Barta bounds for the 4fδ level of BH⁵⁺ at R = 3

An electron in ℝ³ has H = −½Δ − 5/r_A − 1/r_B in atomic units, with A and B fixed 3 apart. With ξ = (r_A+r_B)/3 and η = (r_B−r_A)/3, 4fδ is ρ²e^(2iφ)f(ξ)g(η), in cylindrical ρ and φ, where f has no node and g has one node. We enclose its energy E without any integral.

Bounds are rounded outwards (lower ones down, upper ones up). Gaps come from the printed bounds.

For E = −(2/9)p², 2r_Ar_B(H−E) acts on fg as the sum of
X = −(ξ²−1)∂² − 6ξ∂ + p²(ξ²−1) − 18ξ and Y = −(1−η²)∂² + 6η∂ + p²(1−η²) − 12η.
X's lowest eigenvalue α and Y's second β grow with p and cancel at 4fδ, so α + β ≥ 0 at some p proves E ≥ −(2/9)p². Barta's inequality, applied between the nodes, keeps them within the ranges of Xf/f and Yg/g for trial functions with the right numbers of nodes. These ratios have poles unless Xf and Yg vanish at the nodes.

From below, take p = 2.1995, t = (ξ−1)/(ξ+1) in [0,1), and f = (ξ+1)^(1.0919) e^(−2.1995ξ)h(t). Then Xf/f has the term (4.399×4.0919 − 18)ξ ≥ 0.0002681, and the rest is −8.0790 − 3.3760t − [t(1−t)²h″ + (3 − 8.6142t − 3.1838t²)h′]/h. Put h = exp(∫v dt) with v = 0.3168. That makes the rest
−9.0294 − 0.7474t + 1.2094t² − 0.1004t³,
whose turning and end values are −9.0294 at t = 0, −9.1480 at 0.32 and −8.6678 at 1. Adding the ξ term's 0.0002681, α ≥ −9.148.
Put g = (η−0.4416)exp(∫v dη) with v = ℓ + (η−0.4416)(0.2452 − 0.0863η), where ℓ ≈ 1.6457 has the least degree that makes Yg vanish at 0.4416. Then Yg/g = 4.8378 − 12η − 4.8378η² − (1−η²)(2.6471 + 0.6986η − 0.1851η² − 0.0489η³ + 0.0074η⁴) + 6η(1.5375 + 0.2833η − 0.0863η²) − (−6.9631 − 3.4641η − 0.4904η² + 0.1726η³), the last bracket coming from differentiating the factor (η−0.4416). That is
9.1538 − 0.0097η + 0.1846η² + 0.0571η³ − 0.1925η⁴ − 0.0489η⁵ + 0.0074η⁶,
whose turning and end values are 9.1550 at η = −1, 9.1946 at −0.68, 9.1537 at 0.03, 9.2037 at 0.72 and 9.1518 at 1. So β ≥ 9.151, α + β ≥ 0.003, and E ≥ −(2/9)(2.1995)² ≥ −1.0751. Here and below, coefficients are shown rounded, but each step and value uses the exact ones.

From above, take p = 2.18, and f = (ξ+1)^(1.12) e^(−2.18ξ)h(t). Then Xf/f has the term (4.36×4.12 − 18)ξ ≤ −0.0368, and the rest is −8.2432 − 3.4944t − [t(1−t)²h″ + (3 − 8.48t − 3.24t²)h′]/h. Put h = exp(∫v dt) with v = 0.3. That makes the rest
−9.1432 − 1.0404t + 1.152t² − 0.09t³,
whose turning and end values are −9.1432 at t = 0, −9.3871 at 0.48 and −9.1216 at 1. Adding the ξ term's −0.0368, α ≤ −9.158.
Put g = (η−0.44)exp(∫v dη) with v = ℓ + (η−0.44)(0.23 − 0.07η), where ℓ ≈ 1.6369 has the least degree that makes Yg vanish at 0.44. Then Yg/g = 4.7524 − 12η − 4.7524η² − (1−η²)(2.6192 + 0.6610η − 0.1470η² − 0.0365η³ + 0.0049η⁴) + 6η(1.5357 + 0.2608η − 0.07η²) − (−6.9805 − 3.4138η − 0.46η² + 0.14η³)
= 9.1137 − 0.0330η + 0.0386η² + 0.1375η³ − 0.1519η⁴ − 0.0365η⁵ + 0.0049η⁶,
whose turning and end values are 8.9372 at η = −1, 9.1222 at −0.31, 9.1094 at 0.24, 9.1154 at 0.64 and 9.0733 at 1. So β ≤ 9.123, α + β ≤ −0.035, and E ≤ −(2/9)(2.18)² ≤ −1.056.

At p = 2.1995, α's floor −9.148 becomes −11.46 without the coefficient 0.3168. At p = 2.1995, β's floor 9.151 becomes 6.76 with the node 0.4416 at 0.3916, 7.32 with the node 0.4416 at 0.4916, 7.03 without the coefficient 0.2452 and 8.40 without the coefficient −0.0863. Without (ξ+1)^(1.0919), Xf/f would fall like −4.803ξ and give no bound.

Tuning p, the nodes and the polynomials in the two exponents, of the listed degrees in t and η, gives these bounds on E. It starts from a fit to the finite-difference results below. The slack is how far the floors lie under α and β at the true p.
degrees | lower | upper | gap/(−E) | slack under α, β | time
0, 1 | −1.33 | −0.97 | 34% | 2, 2 | 30 ms
0, 2 | −1.20 | −1.00 | 19% | 2, 0.2 | 30 ms
1, 3 | −1.075 | −1.061 | 1.3% | 0.01, 0.02 | 50 ms
1, 4 | −1.074 | −1.061 | 1.2% | 0.01, 0.0002 | 60 ms
2, 5 | −1.07290 | −1.07265 | 0.023% | 0.002, 9×10⁻⁵ | 60 ms
3, 7 | −1.072758 | −1.072741 | 0.0016% | 3×10⁻⁵, 3×10⁻⁶ | 0.1 s
4, 9 | −1.07275622 | −1.07275574 | 4.5×10⁻⁵% | 5×10⁻⁶, <10⁻⁶ | 0.1 s

Finite differences, uncertified, give E ≈ −1.07276 and α = −β ≈ −9.168, with g vanishing at η ≈ 0.441.